Building a superpotential for a sum of inverse powers, one function at a time

In the continuum in three dimensions, H = −∇² + V(r) (ħ = 1, mass ½), with V(r) = −6/r + 6/r³. Bound the lowest level E with ℓ = 0 and with ℓ = 1 by factorizing H. Errors are relative to the binding energy.

Bounds are rounded outwards (lower ones down, upper ones up). Errors come from the printed numbers, unless stated otherwise.

For ℓ = 0 and any φ(r), let A = d/dr − 1/r + φ. On reduced radial functions H = A†A + L, where L = V + φ′ + 2φ/r − φ², so E ≥ inf L (Barta), as A†A ≥ 0. If the solution of Au = 0 has a finite norm and energy, it gives the upper bound ⟨L⟩. Maximizing inf L is a convex problem. Of 28 candidate terms, each step adds the one that does best and can be rounded and proved in interval arithmetic, with near ties going to the shorter formula. A few of the others, picked by rank, are compared with it, using unrounded and uncertified optima. The tables give each step's bounds, L at a few radii, and the time to round and prove the lower bound. Errors are measured from the middle of the node count's interval.

1. Alone, r e^(−0.01r²) leaves an error of 22%. Using r e^(−0.1r) instead would make it about the same, and using r/√(25 + r²) instead would make it 1.1 times as large. With φ = 0.26r e^(−0.01r²), L = 6/r³ − 6/r + 0.78e^(−0.01r²) − 0.0052r²e^(−0.01r²) − 0.0676r²e^(−0.02r²) ≥ −1.78, tightest at r ≈ 1.9 and 6.8.
2. Adding r e^(−r²) removes 49% of the error. That gain would be 67% as large with e^(−r), 14% with 1/√r and 5.8% with a constant. With φ = 0.24r e^(−0.01r²) − 3r e^(−r²), L = 6/r³ − 6/r + 0.72e^(−0.01r²) − 0.0048r²e^(−0.01r²) − 0.0576r²e^(−0.02r²) − 9e^(−r²) + 6r²e^(−r²) + 1.44r²e^(−1.01r²) − 9r²e^(−2r²) ≥ −1.62, tightest at r ≈ 2.6 and 6.5.
3. Adding e^(−r) removes 55% of the error. That gain would be 89% as large with 1/r^(3/2), 63% with 1/(1 + r) and 49% with r/√(1 + r²). With φ = 0.229r e^(−0.01r²) − 1.5r e^(−r²) − 1.4e^(−r), L = 6/r³ − 6/r + 0.687e^(−0.01r²) − 0.00458r²e^(−0.01r²) − 0.052441r²e^(−0.02r²) − 2.8e^(−r)/r + 1.4e^(−r) + 0.6412r e^(−r(1 + 0.01r)) − 1.96e^(−2r) − 4.5e^(−r²) + 3r²e^(−r²) + 0.687r²e^(−1.01r²) − 4.2r e^(−r(1 + r)) − 2.25r²e^(−2r²) ≥ −1.529, tightest at r ≈ 1.3, 2.3 and 6.5.
4. Adding r e^(−r) removes 57% of the error. That gain would be 97% as large with r/(1 + r²). With φ = 0.218r e^(−0.01r²) − 0.2r e^(−r²) − 4.5e^(−r) + 1.42r e^(−r), φ′ = 0.00436(50 − r²)e^(−0.01r²) + 0.2(2r² − 1)e^(−r²) + 4.5e^(−r) + 1.42(1 − r)e^(−r) and L ≥ −1.486, tightest at r ≈ 1.4 and 3.0.
5. Adding 1/r^(3/2) removes 72% of the error. That gain would be 61% as large with 1/r. With φ = 0.237r e^(−0.01r²) + 0.5r e^(−r²) − 3.4e^(−r) + 2.387r e^(−r) − 1.494/r^(3/2), φ′ = 0.00474(50 − r²)e^(−0.01r²) + (0.5 − r²)e^(−r²) + 3.4e^(−r) + 2.387(1 − r)e^(−r) + 2.241/r^(5/2) and L ≥ −1.4629, tightest at r ≈ 0.91, 1.6 and 2.8.

A validated node count gives −1.45386 < E < −1.45385.
step | lower | error | upper | error | L(1) | L(1.9) | L(2.8) | L(4) | L(6) | time
1 | −1.78 | 22% | u ∉ L² | – | 0.70 | −1.78 | −1.64 | −1.60 | −1.74 | 10 ms
2 | −1.62 | 11% | u ∉ L² | – | −1.15 | −1.34 | −1.61 | −1.53 | −1.60 | 20 ms
3 | −1.529 | 5.2% | u ∉ L² | – | −1.097 | −1.494 | −1.492 | −1.440 | −1.518 | 60 ms
4 | −1.486 | 2.2% | u ∉ L² | – | −1.023 | −1.461 | −1.483 | −1.478 | −1.480 | 0.1 s
5 | −1.4629 | 0.62% | u ∉ L² | – | −1.4553 | −1.4586 | −1.4628 | −1.4392 | −1.4577 | 0.2 s

Refitting without one term multiplies the final unrounded error by 19 (r e^(−0.01r²)), 2.1 (r e^(−r²)), 6.7 (e^(−r)), 8.0 (r e^(−r)) and 3.5 (1/r^(3/2)). At step 4 the dual optimum (uncertified), the lowest-energy distribution that these terms can't rule out, puts probabilities 0.201, 0.720 and 0.079 at r ≈ 1.40, 2.93 and 5.65. Its ⟨r⟩ ≈ 2.84 and ⟨V⟩ ≈ −1.81 compare with the true 2.91 and −1.79.

For ℓ = 1, L = V + φ′ + 4φ/r − φ².

1. Alone, r/(25 + r²) leaves an error of 6.1%. Using r e^(−0.2r) instead would make it 1.3 times as large, and using r e^(−0.04r²) instead would make it 1.6 times as large. With φ = 8.6r/(25 + r²), L = 6/r³ − 6/r + 43/(25 + r²) − 91.16r²/(25 + r²)² ≥ −1.226, tightest at r ≈ 3.8. Here u = r² (25 + r²)^(−4.3).
2. Adding 1/r^(3/2) removes 40% of the error. That gain would be 92% as large with e^(−r). With φ = 9r/(25 + r²) − 0.45/r^(3/2), L = 5.7975/r³ − 1.125/r^(5/2) − 6/r + 8.1/(√r (25 + r²)) + 45/(25 + r²) − 99r²/(25 + r²)² ≥ −1.198, tightest at r ≈ 1.9 and 4.5. Here u = r² (25 + r²)^(−9/2) exp(−0.9/√r).
3. Adding a constant removes 95% of the error. That gain would be 95% as large with r/√(1 + r²). With φ = 0.1r/(25 + r²) − 1.82/r^(3/2) + 1.0123, L = 2.6876/r³ − 4.55/r^(5/2) + 3.684772/r^(3/2) − 1.9508/r − 1.02475129 + 0.364/(√r (25 + r²)) + 0.5/(25 + r²) − 0.20246r/(25 + r²) − 0.21r²/(25 + r²)² ≥ −1.1575, tightest at r ≈ 1.4 and 3.6.

A validated node count gives −1.1554050 < E < −1.1554049.
step | lower | error | upper | error | L(1) | L(2.2) | L(3.3) | L(4.7) | L(7) | time
1 | −1.226 | 6.1% | −1.061 | 8.2% | 1.519 | −1.218 | −1.224 | −1.214 | −1.074 | 20 ms
2 | −1.198 | 3.7% | −1.140 | 1.3% | 0.568 | −1.187 | −1.173 | −1.196 | −1.085 | 30 ms
3 | −1.1575 | 0.18% | −1.155390 | 0.0013% | −1.1280 | −1.1548 | −1.1573 | −1.1554 | −1.1442 | 60 ms

At step 3 the dual optimum (uncertified), the lowest-energy distribution that these terms can't rule out, puts probabilities 0.105 and 0.895 at r ≈ 1.45 and 3.47. Its ⟨r⟩ ≈ 3.26 and ⟨V⟩ ≈ −1.65 compare with the true 3.45 and −1.64.